Barta's bound for the XXZ model on a polyhedron of 8 triangles and 6 quadrilaterals

For 12 spins 1/2, H = Σ (−SᵢˣSⱼˣ − SᵢʸSⱼʸ + 0.5 SᵢᶻSⱼᶻ) over 24 bonds: the path 1–2–…–12, 1–3, 1–5, 2–5, 2–10, 3–6, 3–9, 4–6, 5–11, 7–9, 7–11, 7–12, 8–10, 10–12. Bound the lowest energy E with total Sᶻ = 0, and the step from E to the lowest energy with Sᶻ = 1.

Bounds are rounded outwards (lower ones down, upper ones up) unless marked “about”, and the stars' minima are rounded down. Errors and the step's range come from the printed bounds.

Every exchange element is −1/2, though the graph has odd loops, so E ≥ min Hψ/ψ for any ψ > 0 on the 924 configurations with 6 spins down. If a counts antiparallel bonds, ψ = 1 has Hψ/ψ = 3 − 0.75a. As a is at most 18 and averages 24×2×6×6/(12×11) = 144/11, −10.5 ≤ E ≤ −6.818.

Take ψ = tᵃ with t = 1.16. Exchanging an antiparallel bond's spins adds −½t^(the change in a) to the diagonal energy. The worst configuration at each a:
a | configurations | down spins of the worst | Hψ/ψ
18 | 12 | {1,3,5,7,8,10} | −1.5 − ½(2t⁻¹ + 4t⁻² + 6t⁻³ + 6t⁻⁵) ≥ −7.199
17 | 32 | {1,4,5,7,9,10} | −1.25 − ½(t + 2 + 6t⁻¹ + 2t⁻² + 4t⁻³ + 2t⁻⁴) ≥ −7.993
16 | 60 | {2,3,4,7,8,11} | −1 − ½(4 + 12t⁻¹) ≥ −8.173
15 | 128 | {2,5,6,7,9,10} | −0.75 − ½(5t + 4 + 4t⁻¹ + 2t⁻²) ≥ −8.118
14 | 172 | {1,3,4,7,9,11} | −0.5 − ½(2t³ + 4t + 4 + 4t⁻¹) ≥ −8.106
13 | 184 | {1,4,5,7,8,11} | −0.25 − ½(2t³ + 3t² + 5t + 1 + 2t⁻¹) ≥ −8.092
12 | 138 | {1,5,6,7,8,11} | −½(4t³ + 4t² + 4t) ≥ −8.133
11 | 80 | {1,3,4,7,8,9} | 0.25 − ½(t⁵ + t⁴ + 2t³ + 3t² + 2t + 2t⁻¹) ≥ −7.307
10 | 80 | {1,3,6,7,8,9} | 0.5 − ½(2t⁵ + 2t⁴ + 2t³ + 2t² + 2t) ≥ −7.478
9 | 24 | {1…5,8} | 0.75 − ½(2t⁵ + t³ + t² + 3t + 1 + t⁻¹) ≥ −5.475
8 | 12 | {3,4,6,7,8,9} | 1 − ½(4t⁵ + 4t⁴) ≥ −6.822
4 | 2 | {1…6} | 2 − ½(4t⁷) ≥ −3.653
So E ≥ −8.173. Raising t worsens the row a = 12, and lowering it a = 16. Numerically, those values of a hold 7.0% and 17% of the true state's weight.

For comparison, a star of d bonds with Sᶻ = m has its lowest level at −Δ/4 − ½√((d+1)²/4 + (Δ² − 1)m²) if |m| ≤ (d − 1)/2, where Δ = 0.5 is the zz coupling. Its polarized states, at Δd/4, lie higher. H is half the sum of the stars of 3, 4 and 5 bonds around every site, with the minima −0.125 − 4/4, −0.125 − ½√(2.5² − 0.75×0.5²) and −0.125 − 6/4, so E ≥ ½(−4×1.125 − 4×1.357 − 4×1.625) = −8.214.

The eigenvector certifies −7.47833 ≤ E ≤ −7.47832. Barta's and Rayleigh's bounds, each optimized, with parameters counted after symmetry and errors relative to that upper end:
  tᵃ (1 parameter): −8.164 (9.2%) and −7.387 (1.2%)
  a factor per bond (4 parameters): −7.941 (6.2%) and −7.428 (0.67%)
  + pairs at distance 2 (12 parameters): −7.705 (3.0%) and −7.4742 (0.055%)
  + all pairs (12 parameters): −7.705 (3.0%) and −7.4742 (0.055%)
Rayleigh's best t is about 1.189, and at its unrounded value Barta's bound is about −8.6.

With 5 spins down, such functions give [−7.368, −7.1945]. So by them alone the step lies between −7.368 + 7.4742 = 0.1062 and −7.1945 + 7.705 = 0.5105. That sector's eigenvector certifies [−7.19803, −7.19802], and the two eigenvectors narrow the difference to [0.28029, 0.28031].